Lower bounds from smaller clusters, for charges (+3, −1, −1, −1) of masses (10, 2, 1.5, 1) in a plane

Four point charges move in a continuous plane, with H = Σ pᵢ²/2mᵢ + Σᵢ<ⱼ qᵢqⱼ/rᵢⱼ and ħ = 1. Particles 1 to 4 have charges +3, −1, −1, −1 and masses 10, 2, 1.5, 1. E is the bottom of the spectrum, at zero total momentum. Labels such as 12 name groups of particles. Bound E by splitting H.

Bounds are rounded outwards (lower ones down, upper ones up). Gaps, and percentages of them, come from the printed numbers.

If H is split into pieces, E is at least the sum of their ground energies. An attraction −g/r with kinetic energy νk²/2, where the momentum k is conjugate to the separation, has the ground energy −2g²/ν. An isolated pair has ν = 1/mᵢ + 1/mⱼ:
attracting pairs | g | ν | energy alone
12 | 3 | 0.6 | −30
13 | 3 | 23/30 | −23.48
14 | 3 | 1.1 | −16.36

Drop the repulsions (23, 24, 34) and divide each particle's kinetic energy equally among its attractions. Rounded down, the pairs get ν₁₂ = 8/15; ν₁₃ = 0.7; ν₁₄ = 31/30, so E ≥ −2[9/(8/15) + 9/0.7 + 9/(31/30)] ≥ −76.89. Better, particle 1 gives all to 12. Then ν₁₂ = 0.6; ν₁₃ = 2/3; ν₁₄ = 1, and E ≥ −2[9/0.6 + 9/(2/3) + 9/1] = −75.00.

At zero total momentum p₁ can be eliminated, and any combination Σcₙpₙ with cⱼ − cᵢ = 1 (and c₁ = 0) is conjugate to the separation of i and j. A semidefinite program picks
k₁₂ = p₂ + 0.093p₃ + 0.105p₄, ν₁₂ = 0.595
k₁₃ = 0.057p₂ + p₃ + 0.073p₄, ν₁₃ = 0.759
k₁₄ = 0.031p₂ + 0.036p₃ + p₄, ν₁₄ = 1.088
To three decimals, Σνk² is 0.599p₂² + 0.766p₃² + 1.099p₄² + 0.2p₂·p₃ + 0.199p₂·p₄ + 0.201p₃·p₄, and twice the kinetic energy is 0.6p₂² + 0.767p₃² + 1.1p₄² + 0.2p₂·p₃ + 0.2p₂·p₄ + 0.2p₃·p₄. Unrounded, the latter minus the former is positive semidefinite. So E ≥ −2[9/0.595 + 9/0.759 + 9/1.088] ≥ −70.52.

A triple can also keep part of a repulsion. Each takes a positive part of the kinetic form, which fixes its three ν (rounded here, with their shares of the isolated values; the rest of each is spent in triples that lack that pair). Its energy is at least inf (hφ)/φ for its Hamiltonian h and any φ > 0 (Barta). Here log φ is a polynomial of 255 terms in compactified distances, and Bernstein expansions verify the infimum. With optimized shares:
123: potential −1.83/r₁₂ − 1.92/r₁₃ + 1/r₂₃, with ν₁₂ = 0.3609 (60%), ν₁₃ = 0.4741 (62%), ν₂₃ = 0.6518 (56%). Its pair 12 alone would have −18.56, and the triple is above −25.017.
124: potential −1.17/r₁₂ − 1.5/r₁₄ + 1/r₂₄, with ν₁₂ = 0.2390 (40%), ν₁₄ = 0.5212 (47%), ν₂₄ = 0.5928 (40%). Its pair 12 alone would have −11.46, and the triple is above −13.380.
134: potential −1.08/r₁₃ − 1.5/r₁₄ + 1/r₃₄, with ν₁₃ = 0.2925 (38%), ν₁₄ = 0.5783 (53%), ν₃₄ = 0.6859 (41%). Its pair 13 alone would have −7.975, and the triple is above −10.034.
So E ≥ −25.017 − 13.380 − 10.034 ≥ −48.44.

From above, 200 correlated Gaussians give E ≤ −47.69, in ball arithmetic. Relative to that energy:
pieces | E ≥ | gap | seconds
pairs, equal shares | −76.89 | 61% | –
pairs, tuned shares | −75.00 | 57% | –
pairs, mixed momenta | −70.52 | 48% | 0.03
triples | −48.44 | 1.6% | 85
Thus −48.44 ≤ E ≤ −47.69, from the row for triples. Triples close 97% of the gap that pairs leave.

The rest is uncertified. The triples' own trial energies add up to −48.13, so up to about 41% of their gap comes from bounding them, and the rest from the splitting. With the repulsions dropped, the best triples would give about −70.3. In the Gaussian state the repulsion is 8.14 (23), 5.24 (24) and 4.62 (34), or 79% of the pairs' gap of 22.83. Each triple's mean in that state exceeds its bound. The last column is the loss, relative to |E|, of the best splitting without that triple and its copies.
triple | mean | excess, over all copies | loss without it
123 | −24.778 | 0.239 | 19%
124 | −13.129 | 0.251 | 13%
134 | −9.788 | 0.246 | 11%

The relaxations' optimal ⟨1/r⟩, beside the Gaussian state's:
pairs | coupling | pairs' optimum | triples' optimum | Gaussians
12 | −3 | 20.2 | 18 | 18.2
13 | −3 | 15.8 | 13 | 12.8
14 | −3 | 11.0 | 7.0 | 6.86
23 | +1 | dropped | 7.8 | 8.14
24 | +1 | dropped | 5.0 | 5.24
34 | +1 | dropped | 4.3 | 4.62